Stability against breakup of charges (+4, −1, −1, −1, −1) of masses (5, 1, 1, 1, 1)

Five point charges move in continuous three-dimensional space, with H = Σ pᵢ²/2mᵢ + Σᵢ<ⱼ qᵢqⱼ/rᵢⱼ and ħ = 1. Particles 1 to 5 have charges +4, −1, −1, −1, −1 and masses 5, 1, 1, 1, 1. E is the bottom of the spectrum, at zero total momentum. No exclusion principle is imposed, as if identical particles were bosons or all had different internal states. Labels such as 12 name groups of particles. Is there a bound state, and by how much?

All bounds are rounded outwards (lower ones down, upper ones up). Percentages come from the printed numbers and, except the first trial function's, are rounded down.

By the HVZ theorem the continuum starts at the lowest breakup into two fragments. A trial energy proves binding only against lower bounds on those. A fragment with no attraction counts as 0, and a pair with attraction −g/r and ν = 1/mᵢ + 1/mⱼ has −g²/(2ν). Triples are bounded below by a verified local energy (Barta) or by their pairs, and quadruples by a splitting into triples. Upper bounds come from Gaussians or from their own breakups. Rounded outwards:
12, 13, 14, 15: g = 4, ν = 1.2, energy [−6.6667, −6.6666]
123, 124, 125, 134, 135, 145: [−11.3978, −11.3785], at least 70% below its pair 12
1234, 1235, 1245, 1345: [−14.5094, −14.3993]

The breakups, up to symmetry, are:
fragments | their charges | energy
1234 + 5 | +1, −1 | [−14.5094, −14.3993]
123 + 45 | +2, −2 | [−11.3978, −11.3785]
234 + 15 | −3, +3 | [−6.6667, −6.6666]
2345 + 1 | −4, +4 | 0
The lowest is 1234 + 5. If the lowest breakup has oppositely charged fragments, their 1/r tail binds them. Here every breakup is of that type. So the system is bound whatever a trial function gives.

A first trial function is exp(−Σ aᵢⱼrᵢⱼ²), with a₁₂ = a₁₃ = a₁₄ = a₁₅ = 1.7 and the rest zero. Its kinetic energy is (3/2)Σaν ≈ (3/2)(4 × 1.7 × 1.2) ≈ 12.24. Each ⟨1/r⟩ is √(8/(πΩ)), where Ω is the pair's resistance in a network of conductances aᵢⱼ: Ω₁₂ = Ω₁₃ = Ω₁₄ = Ω₁₅ = 0.5882, Ω₂₃ = Ω₂₄ = Ω₂₅ = Ω₃₄ = Ω₃₅ = Ω₄₅ = 1.176. The potential energy is −16 × 2.081 + 6 × 1.472 ≈ −24.46. The total, about −12.22, is 16% short of −14.5094.

Sums of such Gaussians, symmetrized and with every aᵢⱼ locally optimized as a random search adds terms, under a growing cap on their widths, give in ball arithmetic the upper bounds U. Margins are relative, and rounded down.
Gaussians | U | margin below −14.5094 | below −14.3993 (no proof) | seconds
1 | −14.75 | 1.65% | 2.43% | 0.02
4 | −15.91 | 9.65% | 10.4% | 0.1
12 | −16.00 | 10.2% | 11.1% | 1.2
35 | −16.0115 | 10.3% | 11.1% | 3.8
100 | −16.0123 | 10.3% | 11.2% | 18
300 | −16.0123 | 10.3% | 11.2% | 110

U first passes −14.5094 with one Gaussian. The system is bound, by at least 1.50. A separate splitting of H into triples gives E ≥ −16.400, so the binding energy is at most 2.01.

In the last trial state (⟨1/r⟩ is rounded so as to raise the energy, and ⟨r⟩ is uncertified):
pairs | qᵢqⱼ | ⟨1/r⟩ | ⟨r⟩ | ⟨r⟩ of the pair alone
12, 13, 14, 15 | −4 | 2.5600 | 0.636 | 0.450
23, 24, 25, 34, 35, 45 | +1 | 1.4894 | 0.936 | –